Landau levels with both Rashba and Dresselhaus coupling

An electron in the continuum plane has H = ½π² + (σ_xπ_y − σ_yπ_x) + ½(σ_xπ_x − σ_yπ_y), with π = p + (−y, x) for a field B = 2, Pauli matrices σ and ħ = m = e = 1. With n the Landau index, the parity (−1)ⁿσ_z is conserved. Enclose E, the lowest Landau level of parity +1.

Bounds, including intermediate ones, are rounded outwards (lower ones down, upper ones up). Relative gaps and percentages come from the printed numbers.

The state (n, σ_z) has energy 2(n + ½). The Rashba term joins (n, ↑) to (n + 1, ↓), with the squared element 2·2·1²(n + 1) = 4(n + 1). The Dresselhaus term joins (n, ↓) to (n + 1, ↑), with (n + 1). The sector is a chain with energies aᵢ and bonds bᵢ from i to i + 1:
i | n, spin | aᵢ | bᵢ²
0 | 0, ↑ | 1 | 4
1 | 1, ↓ | 3 | 2
2 | 2, ↑ | 5 | 12
3 | 3, ↓ | 7 | 4
4 | 4, ↑ | 9 | 20
5 | 5, ↓ | 11 | 6
6 | 6, ↑ | 13 | 28
7 | 7, ↓ | 15 | 8
8 | 8, ↑ | 17 | 36
9 | 9, ↓ | 19 | 10

Completing the square on the lowering operator leaves 1 − 2 = −1 for ↑ and 1 − 0.5 = 0.5 for ↓, so H ≥ −1.

Cutting the chain gives upper bounds. For lower bounds, Cauchy–Schwarz trades each bond b of the tail for shifts −w and −b²/w of its two sites. If the tail then stays above ε, there are at most as many levels below ε as negative pivots dᵢ = aᵢ − ε − bᵢ²/dᵢ₊₁.

Keep 4 sites, with w alternating between 0.55 and 2 from b₃ on. Site 4 becomes 9 − 2 − 4/0.55 ≥ −0.2728, and site 5 becomes 11 − 0.55 − 20/2 ≥ 0.4500. Every two sites these rise by 0.36 and 0. At ε = −0.4017:
  d₃ = 7.4017 − 0.55 ≈ 6.8517
  d₂ = 5.4017 − 12/6.8517 ≈ 3.65031
  d₁ = 3.4017 − 2/3.65031 ≈ 2.853801
  d₀ = 1.4017 − 4/2.853801 ≈ 0.000061
With no negative pivots, E ≥ −0.4017. The plain cut at ε = −0.3957 has
  d₃ = 7.3957
  d₂ = 5.3957 − 12/7.3957 ≈ 3.77314
  d₁ = 3.3957 − 2/3.77314 ≈ 2.86564
  d₀ = 1.3957 − 4/2.86564 ≈ −0.00015
With one negative pivot, E ≤ −0.3957.

Keep 8 sites, with w alternating between 0.52 and 2 from b₇ on. Site 8 becomes 17 − 2 − 8/0.52 ≥ −0.38461539, and site 9 becomes 19 − 0.52 − 36/2 ≥ 0.48000000. Every two sites these rise by 0.15 and 0. At ε = −0.40141136:
  d₇ = 15.40141136 − 0.52 ≈ 14.8814114
  d₆ = 13.40141136 − 28/14.8814114 ≈ 11.5198694
  d₅ = 11.40141136 − 6/11.5198694 ≈ 10.88057212
  d₄ = 9.40141136 − 20/10.88057212 ≈ 7.563272724
  d₃ = 7.40141136 − 4/7.563272724 ≈ 6.8725397794
  d₂ = 5.40141136 − 12/6.8725397794 ≈ 3.6553319796
  d₁ = 3.40141136 − 2/3.6553319796 ≈ 2.8542654342
  d₀ = 1.40141136 − 4/2.8542654342 ≈ 0.0000000014
With no negative pivots, E ≥ −0.40141136. The plain cut at ε = −0.40141096 has
  d₇ = 15.40141096
  d₆ = 13.40141096 − 28/15.4014 ≈ 11.5834
  d₅ = 11.40141096 − 6/11.5834 ≈ 10.883428
  d₄ = 9.40141096 − 20/10.883428 ≈ 7.5637547
  d₃ = 7.40141096 − 4/7.5637547 ≈ 6.87257308
  d₂ = 5.40141096 − 12/6.87257308 ≈ 3.65534004
  d₁ = 3.40141096 − 2/3.65534004 ≈ 2.8542662407
  d₀ = 1.40141096 − 4/2.8542662407 ≈ −0.0000000026
With one negative pivot, E ≤ −0.40141096.

In exact arithmetic, with gaps relative to the cyclotron energy 2:
sites | first w | lower | upper | relative gap | seconds
1 | 2 | −1.1 | 1.1 | 1.1 | 0.03
2 | 0.59 | −0.42 | −0.23 | 0.095 | 0.04
3 | 2 | −0.415 | −0.345 | 0.035 | 0.04
4 | 0.55 | −0.4017 | −0.3957 | 0.0030 | 0.03
5 | 2 | −0.4016 | −0.4002 | 7.0e-4 | 0.04
6 | 0.53 | −0.401413 | −0.401343 | 3.5e-5 | 0.04
8 | 0.52 | −0.40141136 | −0.40141096 | 2.0e-7 | 0.04
10 | 0.52 | −0.4014113562 | −0.4014113548 | 7.0e-10 | 0.04

The eigenstate's weights on sites 0 to 7 are about 0.6310, 0.3098, 0.0464, 0.0118, 8.2e-4, 1.4e-4, 6.3e-6 and 8.0e-7 (uncertified). They give ⟨σ_z⟩ ≈ 0.356. Second-order perturbation theory from site 0 gives 1 − 4/2 ≈ −1.000, which is below the best lower bound by 30% of 2.

The first three levels of each parity:
parity | level | lower | upper
+1 | 1 | −0.40142 | −0.40141
+1 | 2 | 1.86263 | 1.86264
+1 | 3 | 4.21100 | 4.21101
−1 | 1 | 0.07307 | 0.07308
−1 | 2 | 1.55621 | 1.55622
−1 | 3 | 3.44514 | 3.44515
The ground level has parity +1, and the first gap lies between 0.47448 and 0.47450.